Three charges: a moment bootstrap for the energy, and which identities to add

Particles 1, 2 and 3 move with masses 1, 10 and 0.5 and charges −1, −1 and 4, and their centre of mass is at rest. The distances of 1 and 2 from 3 are a and b, and from each other u. Throughout, ∇² stands for Σ∇ᵢ²/mᵢ and ∇f·∇g for Σ∇ᵢf·∇ᵢg/mᵢ, summed over the moving particles. E is the ground-state energy. In units with ħ = 1, in which the Coulomb energy of unit charges at unit distance is 1,
  H = −∇²/2 + V, with V = −4/a − 4/b + 1/u.
A large variational calculation gives E ≈ −6.2936 (computed), and the continuum starts at −80/21. The task is to prove a lower bound without a basis set.

The configurations are |a − b| ≤ u ≤ a + b. The cosines of the triangle's angles at 1, 2 and 3 are c₁ = (a² + u² − b²)/(2au), c₂ = (b² + u² − a²)/(2bu) and c = (a² + b² − u²)/(2ab). The lowest state is unique and has no nodes, so it is a function of a, b and u. With Δ = ∇²,
  |∇a|² = 3, |∇b|² = 21/10, |∇u|² = 11/10, ∇a·∇b = 2c, ∇a·∇u = c₁, ∇b·∇u = c₂/10, Δa = 6/a, Δb = 21/(5b), Δu = 11/(5u).

Let ψ be the lowest state, ⟨X⟩ the mean of X with weight |ψ|², and g = ∇ ln ψ. For any function f, ⟨f(H − E)⟩ = 0, which after integrating by parts reads
  ⟨f|g|²/2 + f(V − E) − Δf/4⟩ = 0.
For any vector field Y, integrating by parts gives
  ⟨Y·g + div Y/2⟩ = 0,
where div(h∇v) = ∇h·∇v + hΔv. Here Y and ∇f must stay bounded near the charges, have no jumps, and grow at most like a power, so that no boundary term is left. The bootstrap keeps a few of these identities, forgets that they come from a wave function, and allows any probability distribution of the configuration and of g that satisfies them. The bound is the lowest energy of any allowed distribution. An identity that this distribution already satisfies can't improve it alone. One that it violates may not either, if other distributions tie with it. To prove a bound, add the identities with multipliers, so that f and Y become sums, and κ multiplies the virial theorem, ⟨|g|²/2 − V′/2⟩ = 0, where V′ is the derivative of V with respect to a dilation, which multiplies each term by its degree in length. Completing the square in g gives
  ⟨f(V − E) − κV′/2 − Δf/4 + div Y/2 − |Y|²/(2(f + κ))⟩ ≤ 0, provided that f ≥ 0 and f + κ ≥ 0.
So if the function in these brackets is nowhere negative with E₀ in place of E, then (E − E₀)⟨f⟩ ≥ 0, and E ≥ E₀. “Proved” means that this was verified rigorously for all configurations by Bernstein subdivision. Proved bounds are rounded down, and the gaps and their percentages come from the bounds and E as printed. Limits are for ε → 0⁺, and a vanishing probability can still add to a mean that is large there. The distributions are rounded, so they meet even the kept identities only to within about 3% of their terms.

Each round scans a list of 29 simple identities for single additions, taking each f with its matching Y. It also looks for groups, by adding all the identities up to some degree and, if they gain, dropping the least useful in turn. It sets aside additions that gain too little, are numerically doubtful, or would bring more than 8 new identities or 20 in all. Of the rest it keeps the one with the largest estimate of ln(old gap/new gap)/(n + 1), even if another has a better bound. Here n is the number of identities added, and the gap is to the computed E. Any other additions shown are picked afterwards, and only if their bounds are worse and don't nearly tie. The tests on the distributions also come afterwards, and play no part in the choice.

Start with (1), (2) and (3):
  (1) f = 1: ⟨|g|²⟩/2 − 4⟨1/a⟩ − 4⟨1/b⟩ + ⟨1/u⟩ − E = 0.
  (2) Y = ∇a: ⟨∇a·g⟩ + 3⟨1/a⟩ = 0.
  (3) Y = ∇b: ⟨∇b·g⟩ + 21⟨1/b⟩/10 = 0.
With f = 1 and Y = 1.34∇a + 1.91∇b, E ≥ −11.7 is proved, which leaves a gap of 5.4 to the computed E.
The allowed distribution with the lowest energy is about this one (computed), which no wave function has:
  probability 1 at a = 1, b = 1/ε + 1, u = 1/ε (particle 2 far away, in line on the same side of 3), with g = −1.34∇a − 1.91∇b
  probability 3.2ε at a = 1 + ε, b = ε, u = 1 (particle 2 at 3, in line on the same side of 3), with g = −1.34∇a − 1.91∇b
  probability 1.6ε at a = ε, b = 1 + ε, u = 1 (particle 1 at 3, in line on the same side of 3), with g = −1.34∇a − 1.91∇b

Round 1. Some of the candidate identities, tested on this distribution with E = −11.7:
  (4) f = b²: ⟨b²|g|²⟩/2 − 63/20 − 4⟨b²/a⟩ + ⟨b²/u⟩ − 4⟨b⟩ − E⟨b²⟩ = 0.
    Here the left side tends to +∞.
  (5) Y = b²∇a: ⟨b²∇a·g⟩ + 3⟨b²/a⟩ + 2⟨bc⟩ = 0.
    Here the left side tends to −∞.
  (6) Y = b²∇b: ⟨b²∇b·g⟩ + 21⟨b⟩/5 = 0.
    Here the left side tends to −∞.
  (7) The virial theorem, from ⟨[H, G]⟩ = 0 for the generator G of dilations: ⟨|g|²⟩/2 − 2⟨1/a⟩ − 2⟨1/b⟩ + ⟨1/u⟩/2 = 0.
    Here the left side is 11.6 − 5.2 − 6.4 + 0 ≈ 0.0.
  (8) f = a: ⟨a|g|²⟩/2 − 3⟨1/a⟩/2 − 4 − 4⟨a/b⟩ + ⟨a/u⟩ − E⟨a⟩ = 0.
    Here the left side is 11.6 − 3.9 − 4.0 − 12.8 + 0 + 11.7 ≈ 2.6.
  (9) Y = a∇a: ⟨a∇a·g⟩ + 9/2 = 0.
    Here the left side is −7.84 + 4.50 ≈ −3.34.
  (10) Y = a∇b: ⟨a∇b·g⟩ + 21⟨a/b⟩/10 + ⟨c⟩ = 0.
    Here the left side is −6.69 + 6.72 + 1.00 ≈ 1.03.
  (11) f = u: ⟨u|g|²⟩/2 − 11⟨1/u⟩/20 + 1 − 4⟨u/a⟩ − 4⟨u/b⟩ − E⟨u⟩ = 0.
    Here the left side tends to +∞.
  (12) Y = u∇a: ⟨u∇a·g⟩ + 3⟨u/a⟩ + ⟨c₁⟩/2 = 0.
    Here the left side tends to −∞.
  (13) Y = u∇b: ⟨u∇b·g⟩ + 21⟨u/b⟩/10 + ⟨c₂⟩/20 = 0.
    Here the left side tends to −∞.
  (14) Y = u∇u: ⟨u∇u·g⟩ + 33/20 = 0.
    Here the left side tends to +∞.
  (15) f = b: ⟨b|g|²⟩/2 − 21⟨1/b⟩/20 − 4 − 4⟨b/a⟩ + ⟨b/u⟩ − E⟨b⟩ = 0.
    Here the left side tends to +∞.
  (16) Y = b∇a: ⟨b∇a·g⟩ + 3⟨b/a⟩ + ⟨c⟩ = 0.
    Here the left side tends to −∞.
  (17) Y = b∇b: ⟨b∇b·g⟩ + 63/20 = 0.
    Here the left side tends to −∞.
Adding identities to those kept so far would give (computed):
  (4), (5) and (6): no gain (meaning under about 1% of what is left to gain)
  (7): no gain
  (8), (9) and (10): no gain
  (15), (16) and (17): no gain
  (9), (10), (11), (12), (13), (14), (15) and (16): E ≥ −6.7
Keep (9), (10), (11), (12), (13), (14), (15) and (16). Leaving one of them out would give, for example (computed):
  (10), (11), (12), (13), (14), (15) and (16) alone: E ≥ −8.8
  (9), (11), (12), (13), (14), (15) and (16) alone: E ≥ −7.2
With f = 1 + 0.41b + 1.782u and Y = (1.4 − 1.5a + 1.3b + 1.65u)∇a + (2.2 + 1.2a + 2.2u)∇b + 3.9u∇u, E ≥ −6.76 is proved, which leaves a gap of 0.47.
The allowed distribution with the lowest energy is about this one (computed), which no wave function has:
  probability 0.911 at a = 0.74, b = 0.42, u = 0.68 (65° apart as seen from 3), with g = −0.821∇a − 1.92∇b − 1.11∇u
  probability 0.089 at a = 0.19, b = 0.62, u = 0.43 (in line on the same side of 3), with g = −1.3∇a − 1.67∇b − 0.83∇u
  probability 0.14ε² at a = ε, b = 1/ε + ε, u = 1/ε (particle 1 at 3, particle 2 far away, in line on the same side of 3), with g = −1.35∇a − ∇b − 1.78∇u
  probability 0.1ε at a = 1.7/ε, b = 1.6/ε, u = 1.3/ε (both far away, 46° apart as seen from 3), with g = −0.563∇a − 1.65∇b − 1.71∇u
  probability 0.071ε² at a = 1/ε², b = 1/ε² + 1/ε, u = 1/ε (both far away, in line on the same side of 3), with g = 0.49∇a − 2.93∇b
  probability 0.067ε² at a = 1/ε + ε, b = ε, u = 1/ε (particle 2 at 3, particle 1 far away, in line on the same side of 3), with g = −0.084∇a − 1.91∇b − 2.19∇u
  probability 0.062ε at a = 1/ε, b = 0.21, u = 1/ε + 0.21 (particle 1 far away, in line on opposite sides of 3), with g = −0.084∇a − 1.91∇b − 2.19∇u

Round 2. Some of the candidate identities, tested on this distribution with E = −6.76:
  (7) as above.
    Here the left side is 7.81 − 3.40 − 4.63 + 0.77 ≈ 0.55.
  (8) as above.
    Here the left side is 7.36 − 2.55 − 4.00 − 7.98 + 1.03 + 6.72 ≈ 0.58.
  (17) as above.
    Here the left side is −3.21 + 3.15 ≈ −0.06.
Adding identities to those kept so far would give (computed):
  (7): E ≥ −6.71
  (7) and (8): E ≥ −6.65
  (8): E ≥ −6.69
  (17): no gain
Keep (7) and (8). With f = 1 + 0.5a + 0.453b + 1.601u, Y = (1.96 − 1.1a + 1.5b + 1.24u)∇a + (2.68 + 2a + 2.06u)∇b + 4.4u∇u and κ = 0.5, E ≥ −6.66 is proved, which leaves a gap of 0.37.

Round 3. Some of the candidate identities:
  (18) f = bu: ⟨bu|g|²⟩/2 − 11⟨b/u⟩/20 − 21⟨u/b⟩/20 − 4⟨bu/a⟩ + ⟨b⟩ − 4⟨u⟩ − ⟨c₂⟩/20 − E⟨bu⟩ = 0.
  (19) Y = bu∇a: ⟨bu∇a·g⟩ + 3⟨bu/a⟩ + ⟨bc₁⟩/2 + ⟨uc⟩ = 0.
  (20) Y = bu∇b: ⟨bu∇b·g⟩ + 63⟨u⟩/20 + ⟨bc₂⟩/20 = 0.
  (21) Y = ∇u: ⟨∇u·g⟩ + 11⟨1/u⟩/10 = 0.
  (22) Y = u²∇b: ⟨u²∇b·g⟩ + 21⟨u²/b⟩/10 + ⟨uc₂⟩/10 = 0.
  (23) f = a²: ⟨a²|g|²⟩/2 − 9/2 − 4⟨a²/b⟩ + ⟨a²/u⟩ − 4⟨a⟩ − E⟨a²⟩ = 0.
  (24) Y = a∇u: ⟨a∇u·g⟩ + 11⟨a/u⟩/10 + ⟨c₁⟩/2 = 0.
  (25) f = u²: ⟨u²|g|²⟩/2 − 33/20 − 4⟨u²/a⟩ − 4⟨u²/b⟩ + ⟨u⟩ − E⟨u²⟩ = 0.
  (26) Y = u²∇a: ⟨u²∇a·g⟩ + 3⟨u²/a⟩ + ⟨uc₁⟩ = 0.
Adding identities to those kept so far would give (computed):
  (18), (19) and (20): E ≥ −6.61
  (21): E ≥ −6.63
  (24): E ≥ −6.63
  (22), (25) and (26): no gain
  (4), (5), (17), (21), (22), (23) and (24): E ≥ −6.38
Keep (4), (5), (17), (21), (22), (23) and (24). Leaving one of them out would give, for example (computed):
  (4), (5), (17), (21), (22) and (23) alone: E ≥ −6.42
  (4), (5), (21), (22), (23) and (24) alone: E ≥ −6.46
With f = 1 + 1.56a + 1.74b + 1.165u + 0.05a² + 0.33b², Y = (3.082 − 0.71a + 2.9b + 0.844u + 0.6b²)∇a + (4.137 + 4.6a + 3b + 0.55u + 0.11u²)∇b + (−0.95 − 1.9a + 8.4u)∇u and κ = 1.4, E ≥ −6.384 is proved, which leaves a gap of 0.090.

With 20 identities, the gap is 1.7% of the first one, and 3.6% of the binding energy.